Magnetization curves of an Ising model on the trellis lattice, with J₁, J₂, J₂′, J₄ and J₅

The infinite trellis lattice has sites (0,0), (0,1), repeated with periods (2,0) and (1,2), with metric R² = x² + 3y². Each site has a spin σ = ±1, and H = Σ J σᵢσⱼ, counting each pair once, with couplings labelled by symmetry class.

class | R² | example | pairs per site
1 | 3 | (0,0) to (0,1) | 1/2
2 | 4 | (1,−1) to (0,0) | 1
2′ | 4 | (0,0) to (2,0) | 1
4 | 12 | (3,−1) to (0,0) | 1
5 | 13 | (0,0) to (1,2) | 2

Bound the least energy per site E₀ at each magnetization M from 0 to 1, for (J₁, J₂, J₂′, J₄, J₅) = (12, −11, 10, 11, 2), (6, 1, 3, 1, 2), (20, 14, 15, 10, 3), (5, 3, 1, −1, 4) and (3, 2, 1, −1, 1).

With spatial averages M = ⟨σ⟩ and C = ⟨σᵢσⱼ⟩, the energy per site is E = (1/2)J₁C₁ + J₂C₂ + J₂′C₂′ + J₄C₄ + 2J₅C₅. An inequality that holds in every state of a small cluster can be averaged over all the cluster's symmetry images. That makes it a linear constraint on these moments in any configuration, periodic or not. Below, a, b, c, … are the values on a cluster's sites, in order, and brackets give the classes of their pairs. Coexisting domains of two structures attain the chord between their points (M, E). Kanamori's method proves a chord to be E₀ by writing E minus the chord as a sum of nonnegative terms.

For (12, −11, 10, 11, 2), E = 6C₁ − 11C₂ + 10C₂′ + 11C₄ + 4C₅. A search of periodic cells suggests these structures, with moments (M, C₁, C₂, C₂′, C₄, C₅):
I: σ = −1 only where 2x + 3y ≡ 0, 1, 2 mod 6 (6-site cell); (0, −1, 1/3, −1/3, −1, −1/3); E = −76/3
II: σ = −1 only where 4x + y ≡ 0, 3, 4, 9 mod 10 (10-site cell); (1/5, −3/5, 1/5, −3/5, −3/5, −1/5); E = −96/5
III: σ = −1 only where 2x + 3y ≡ 0, 5 mod 6 (6-site cell); (1/3, −1/3, 1/3, −1/3, −1/3, −1/3); E = −14
IV: σ = +1 everywhere; (1, 1, 1, 1, 1, 1); E = 20

On the pair a (3,−1), b (0,0) [in class 4], L₁ = ⟨(1−a)(1−b)⟩ = 1 − 2M + C₄ ≥ 0.
On (0,0), (0,1) [in class 1], L₂ = ⟨(1−a)(1−b)⟩ = 1 − 2M + C₁ ≥ 0.
On the equilateral triangle a (1,−1), b (0,0), c (2,0) [ab, ac in class 2; bc in 2′], ⟨(b+c−a)²⟩ = 3 − 4C₂ + 2C₂′ ≥ 1, as the sum is odd, so L₃ = 1 − 2C₂ + C₂′ ≥ 0.
On (1,−2), (0,0), (2,0) [bc in 2′; ab, ac in 5], (a+b+c)² ≥ 1 gives L₄ = 1 + C₂′ + 2C₅ ≥ 0.
On (1,−1), (−2,0), (0,0) [ac in 2; bc in 2′; ab in 4], (a+b+c)² ≥ 1 gives L₅ = 1 + C₂ + C₂′ + C₄ ≥ 0.
Chord I–II is exact, as E − ((92/3)M − 76/3) = (28/3)L₁ + 6L₂ + (19/3)L₃ + 2L₄ + (5/3)L₅ ≥ 0.
On (0,0), (2,0) [in class 2′], L₆ = ⟨(1−a)(1−b)⟩ = 1 − 2M + C₂′ ≥ 0.
Chord II–III is exact, as E − (39M − 27) = 11L₁ + 6L₂ + (11/2)L₃ + 2L₄ + (5/2)L₆ ≥ 0.
On (0,0), (1,2) [in class 5], L₇ = ⟨(1−a)(1−b)⟩ = 1 − 2M + C₅ ≥ 0.
Chord III–IV is exact, as E − (51M − 31) = 11L₁ + 6L₂ + (11/2)L₃ + (9/2)L₆ + 4L₇ ≥ 0.

So in a field, with energy E − hM, M = 0 for 0 < h < 92/3, M = 1/5 for 92/3 < h < 39, M = 1/3 for 39 < h < 51 and M = 1 for h > 51. A linear program at fixed M also bounds E₀, starting from the range that the one-site moment leaves each term alone (Fréchet's inequalities). The table gives its bound at the M of I, II and III as larger clusters are admitted, and the worst gap there, relative to the 76/3 by which I beats a random arrangement with the same M, which has E = 0.

M | 0 | 1/5 | 1/3 | gap
each term alone (Fréchet) | −42 | −148/5 | −64/3 | 66%
plus L on ≤ 3 sites | −76/3 | −96/5 | −14 | 0

For (6, 1, 3, 1, 2), E = 3C₁ + C₂ + 3C₂′ + C₄ + 4C₅. The candidates are:
V: σ = −1 only where 2x − y ≡ 0, 3 mod 8 (4-site cell); (0, −1, 0, −1, 0, 0); E = −6
II: M = 1/5, E = −24/5
III: M = 1/3, E = −10/3
VI: σ = −1 only where 4x + y ≡ 0, 4, 9, 13 mod 16 (16-site cell); (1/2, 0, 0, 0, 0, 0); E = 0
IV: M = 1, E = 12

Chord V–II is exact, as E − (6M − 6) = 3L₂ + 2L₄ + L₅ ≥ 0.
On a (0,0), b (0,1), c (−1,2), d (1,2) [ab in 1; bc, bd in 2; cd in 2′; ac, ad in 5], ⟨(a+b+c+d−1)²⟩ = 5 − 8M + 2C₁ + 4C₂ + 2C₂′ + 4C₅ ≥ 1, so L₈ = 2 − 4M + C₁ + 2C₂ + C₂′ + 2C₅ ≥ 0.
Chord II–III is exact, as E − (11M − 7) = L₁ + (3/2)L₂ + L₃ + (1/2)L₄ + (3/2)L₈ ≥ 0.
Chord III–VI is exact, as E − (20M − 10) = L₁ + (5/2)L₂ + (5/2)L₆ + 3L₇ + (1/2)L₈ ≥ 0.
On (1,−1), (0,0) [in class 2], L₉ = ⟨(1−a)(1−b)⟩ = 1 − 2M + C₂ ≥ 0.
Chord VI–IV is exact, as E − (24M − 12) = L₁ + 3L₂ + 3L₆ + 4L₇ + L₉ ≥ 0.
So M = 0 for 0 < h < 6, M = 1/5 for 6 < h < 11, M = 1/3 for 11 < h < 20, M = 1/2 for 20 < h < 24 and M = 1 for h > 24. At M = 0 the linear program's bound, with Fréchet's inequalities always kept, drops from −6 to −15/2 without L₄ and −7 without L₅. No other single L matters there.

For (20, 14, 15, 10, 3), E = 10C₁ + 14C₂ + 15C₂′ + 10C₄ + 6C₅. The candidates are:
V: M = 0, E = −25
II: M = 1/5, E = −97/5
VI: M = 1/2, E = 0
IV: M = 1, E = 55

Chord V–II is exact, as E − (28M − 25) = 7L₂ + L₃ + 10L₅ + L₆ + 3L₈ ≥ 0.
On the rhombus a (−1,−1), b (1,−1), c (0,0), d (2,0) [ac, bc, bd in 2; ab, cd in 2′; ad in 4], ⟨(a+b+c+d−1)²⟩ = 5 − 8M + 6C₂ + 4C₂′ + 2C₄ ≥ 1, so L₁₀ = 2 − 4M + 3C₂ + 2C₂′ + C₄ ≥ 0.
Chord II–VI is exact, as E − ((194/3)M − 97/3) = (22/3)L₁ + 7L₂ + (20/3)L₆ + 3L₈ + (8/3)L₁₀ ≥ 0.
Chord VI–IV is exact, as E − (110M − 55) = 10L₁ + 10L₂ + 15L₆ + 6L₇ + 14L₉ ≥ 0.
So M = 0 for 0 < h < 28, M = 1/5 for 28 < h < 194/3, M = 1/2 for 194/3 < h < 110 and M = 1 for h > 110. At M = 0 the linear program's bound drops from −25 to −207/7 without L₅. No other single L matters there.

For (5, 3, 1, −1, 4), E = (5/2)C₁ + 3C₂ + C₂′ − C₄ + 8C₅. The candidates are:
VII: σ = −1 only where x + y ≡ 0 mod 2 (4-site cell); (0, −1, 1, 1, 1, −1); E = −15/2
VIII: σ = −1 only where 2x − 5y ≡ 0, 4, 11, 15 mod 24 (12-site cell); (1/3, −1/3, 0, 1/3, 1/3, −1/3); E = −7/2
IX: σ = −1 only where 2x − 3y ≡ 0, 9 mod 16 (8-site cell); (1/2, 0, 0, 0, 1/2, 0); E = −1/2
X: σ = −1 only where x + 3y ≡ 0 mod 6 (12-site cell); (2/3, 1/3, 1/3, 1/3, 1, 1/3); E = 23/6
IV: M = 1, E = 27/2

On a (−1,−1), b (0,0), c (2,0), d (0,1), e (1,2), add these lines, whose means follow the arrows:
  −(a + b + d + e) → −4M
  bd → C₁
  ab + de → 2C₂
  −ac → −C₄
  ad + be + ce → 3C₅
Over 2⁵ states the least sum is −3, so L₁₁ = 3 − 4M + C₁ + 2C₂ − C₄ + 3C₅ ≥ 0.
On a (1,−1), b (0,0), c (2,0), d (0,1), e (2,1), f (1,2), g (1,3), add:
  −(b + c) − 2(a + d + e + f + g) → −12M
  2fg + bd + ce → 4C₁
  ab + ac + df + ef → 4C₂
  2de → 2C₂′
  2(ad + ae + dg + eg) + bf + cf → 10C₅
Over 2⁷ states the least sum is −8, so L₁₂ = 4 − 6M + 2C₁ + 2C₂ + C₂′ + 5C₅ ≥ 0.
On a (1,−2), b (1,−1), c (−2,0), d (0,0), e (2,0), f (0,1), g (2,1), k (−1,2), l (1,2), add:
  −g − 3f − 4(a + e + k + l) − 5b − 7d → −32M
  3df + 2(ab + eg) → 7C₁
  3bd + 2(be + fk) + fl → 8C₂
  2kl + de + fg → 4C₂′
  −2(bc + gk) → −4C₄
  4dk + 3(bf + bg + dl) + 2(ad + ae + ck + el) → 21C₅
  ef − dg → 0, in a further class 3, with R² = 7
  2cl − 2ac → 0, in a further class 8, with R² = 21
Over 2⁹ states the least sum is −20, so L₁₃ = 20 − 32M + 7C₁ + 8C₂ + 4C₂′ − 4C₄ + 21C₅ ≥ 0.
Chord VII–VIII is exact, as E − (12M − 15/2) = (1/8)L₂ + (11/8)L₇ + (1/2)L₁₁ + (1/2)L₁₂ + (1/8)L₁₃ ≥ 0.
On a (−1,−1), b (1,−1), c (0,0), d (2,0), e (0,1), f (2,1), g (−1,2), k (1,2), add:
  −2(d + f) − 3(b + k) − 4(a + g) − 6(c + e) → −30M
  3ce + 2df → 5C₁
  3(ac + eg) + bc + ek → 8C₂
  ab + gk → 2C₂′
  −2(ad + fg) → −4C₄
  3(ae + cg) + 2(be + bf + ck + dk) → 14C₅
  ag − bk → 0, in a further class 9, with R² = 27
Over 2⁸ states the least sum is −17, so L₁₄ = 17 − 30M + 5C₁ + 8C₂ + 2C₂′ − 4C₄ + 14C₅ ≥ 0.
Chord VIII–IX is exact, as E − (18M − 19/2) = (3/4)L₂ + (7/2)L₇ + (1/2)L₈ + (1/4)L₁₄ ≥ 0.
On the sites of L₁₄, add:
  −(a + g) − 2(d + f) − 3(b + c + e + k) → −18M
  2df + ce → 3C₁
  ac + bc + bd + eg + ek + fk → 6C₂
  −2(ad + fg) → −4C₄
  ae + be + bf + cg + ck + dk → 6C₅
  bk − ag → 0, in class 9
Over 2⁸ states the least sum is −11, so L₁₅ = 11 − 18M + 3C₁ + 6C₂ − 4C₄ + 6C₅ ≥ 0.
Chord IX–X is exact, as E − (26M − 27/2) = (7/4)L₂ + L₆ + (13/2)L₇ + (3/2)L₉ + (1/4)L₁₅ ≥ 0.
Chord X–IV is exact, as E − (29M − 31/2) = (5/2)L₂ + L₆ + 8L₇ + 3L₉ + (1 − C₄) ≥ 0.
So M = 0 for 0 < h < 12, M = 1/3 for 12 < h < 18, M = 1/2 for 18 < h < 26, M = 2/3 for 26 < h < 29 and M = 1 for h > 29. At M = 0 the linear program's bound drops from −15/2 to −8 without L₁₁ and −17/2 without L₁₂. No other single L matters there.

For (3, 2, 1, −1, 1), E = (3/2)C₁ + 2C₂ + C₂′ − C₄ + 2C₅. The candidates are:
XI: σ = −1 only where x + 3y ≡ 0, 1, 2 mod 6 (12-site cell); (0, −1, −1/3, −1/3, 1, 1/3); E = −17/6
XII: σ = −1 only where 2x − y ≡ 0, 1 mod 6 (6-site cell); (1/3, −1/3, −1/3, −1/3, 1, 1/3); E = −11/6
IX: M = 1/2, E = −1/2
X: M = 2/3, E = 7/6
IV: M = 1, E = 11/2

On the sites of L₃, (a+b+c)² ≥ 1 gives L₁₆ = 1 + 2C₂ + C₂′ ≥ 0.
On a cluster of 13 sites, optimized weights (not listed), checked on all 2¹³ states, give L₁₇ = 50 − 54M + 27C₁ + 34C₂ + 17C₂′ − 18C₄ + 36C₅ ≥ 0.
Chord XI–XII is exact, as E − (3M − 17/6) = (1/18)L₁₆ + (1/18)L₁₇ ≥ 0.
Chord XII–IX is exact, as E − (8M − 9/2) = (1/2)L₂ + (3/4)L₆ + (1/4)L₈ + (1/4)L₁₅ ≥ 0.
Chord IX–X is exact, as E − (10M − 11/2) = (3/4)L₂ + L₆ + (1/2)L₇ + (1/2)L₉ + (1/4)L₁₅ ≥ 0.
Chord X–IV is exact, as E − (13M − 15/2) = (3/2)L₂ + L₆ + 2L₇ + 2L₉ + (1 − C₄) ≥ 0.
So M = 0 for 0 < h < 3, M = 1/3 for 3 < h < 8, M = 1/2 for 8 < h < 10, M = 2/3 for 10 < h < 13 and M = 1 for h > 13. At M = 0 the linear program's bound drops from −17/6 to −26/9 without L₁₆ and −7/2 without L₁₇. No other single L matters there.

The searches whose results were kept took 1 s.